Ranking 4 shapes of H₈⁷⁺

Shape I: Sites 1–8 are fixed at (0,0,3), (0,2,1), (1,1,2), (2,0,1), (3,1,0), (4,2,1), (5,1,2) and (5,3,0), in units of 0.7/√3.
Shape II: Sites 1–8 are fixed at (0,2,2), (1,1,1), (2,0,2), (2,2,0), (2,4,2), (3,3,1), (4,2,2) and (4,4,0), in units of 0.7/√3.
Shape III: Sites 1–8 are fixed at (0,2,3), (1,3,2), (2,0,3), (2,2,1), (3,1,2), (3,3,0), (4,2,3) and (5,3,2), in units of 0.7/√3.
Shape IV: Sites 1–8 are fixed at (0,0,2), (1,1,1), (1,3,3), (2,2,2), (2,4,0), (3,3,1), (4,4,2) and (5,5,1), in units of 0.7/√3.
Each site holds a proton. An electron in ℝ³ has H = −½Δ − Σ Zᵢ/rᵢ in atomic units, Zᵢ being the 8 charges and rᵢ its distances to them. How do I, II, III and IV rank by the ground energy E, and by E + U with the nuclear repulsion U?

Bounds are rounded outwards (lower ones down, upper ones up). Differences and the percentage come from the printed bounds.

First, each one's point group, its repulsion, and the upper bound from an atomic orbital exp(−Zᵢrᵢ) on the best site:
I (C₂): U = 7/0.7 + 8/√(3.92/3) + 3/√(5.39/3) + 2/√(7.84/3) + 2/√(9.31/3) + 2/√3.92 + 3/2.1 + 1/√(21.07/3) is in [24.4252, 24.4253]. Site 4 feels the potential 2/0.7 + 3/1.14 + 1/1.34 + 1/1.76 ≈ 6.80, and gives E ≤ −5.35.
II (Cs): U = 7/0.7 + 12/√(3.92/3) + 4/√(5.39/3) + 2/√(7.84/3) + 1/√(9.31/3) + 2/√3.92 is in [26.2969, 26.2970]. Site 6 feels the potential 4/0.7 + 1/1.14 + 2/1.34 ≈ 8.08, and gives E ≤ −5.75.
III (C₂): U = 7/0.7 + 10/√(3.92/3) + 5/√(5.39/3) + 2/√(7.84/3) + 3/√(9.31/3) + 1/2.1 is in [25.8947, 25.8948]. Site 4 feels the potential 3/0.7 + 3/1.14 + 1/1.34 ≈ 7.66, and gives E ≤ −5.66.
IV (C₂): U = 7/0.7 + 8/√(3.92/3) + 5/√(5.39/3) + 3/√(9.31/3) + 2/√3.92 + 2/√(15.68/3) + 1/√8.33 is in [24.6631, 24.6632]. Site 4 feels the potential 3/0.7 + 3/1.14 + 1/1.76 ≈ 7.49, and gives E ≤ −5.56.

By Lieb's monotonicity theorem, E can't fall if none of the 28 distances shrinks. No matching of equal nuclei does that for any two of I, II, III and IV.

Write E = −k²/2. Relative to −½Δ + k²/2, each k/rᵢ has the eigenvalue 1/n on the nth shell of Sturmians (hydrogen orbitals with exponent k) about its site. Raising these to 1/(N+1) past shell N can only strengthen the attraction, and dropping them only weaken it, so finite matrices enclose E (Birman–Schwinger). The table has these enclosures, and how many of the 6 pairs they order.
N | I | II | III | IV | by E | by E+U | time
2 | [−7.93, −5.12] | [−8.25, −5.74] | [−8.18, −5.63] | [−8.04, −5.27] | 0 | 0 | 40 ms
4 | [−7.25, −6.92] | [−7.81, −7.65] | [−7.72, −7.56] | [−7.41, −7.08] | 4 | 5 | 70 ms
6 | [−7.201, −7.152] | [−7.782, −7.754] | [−7.695, −7.668] | [−7.368, −7.320] | 6 | 6 | 0.2 s
9 | [−7.192, −7.181] | [−7.7757, −7.7678] | [−7.6893, −7.6814] | [−7.360, −7.348] | 6 | 6 | 2.7 s

With the best bounds above, the differences in E are III − II in [0.078, 0.095], IV − III in [0.321, 0.342] and I − IV in [0.156, 0.179]. So II < III < IV < I. The widest enclosure is 2.1% of the least difference between II and I, 0.5758. The differences in E + U are IV − I in [0.058, 0.082], III − IV in [0.890, 0.911] and II − III in [0.307, 0.324]. So I < IV < III < II.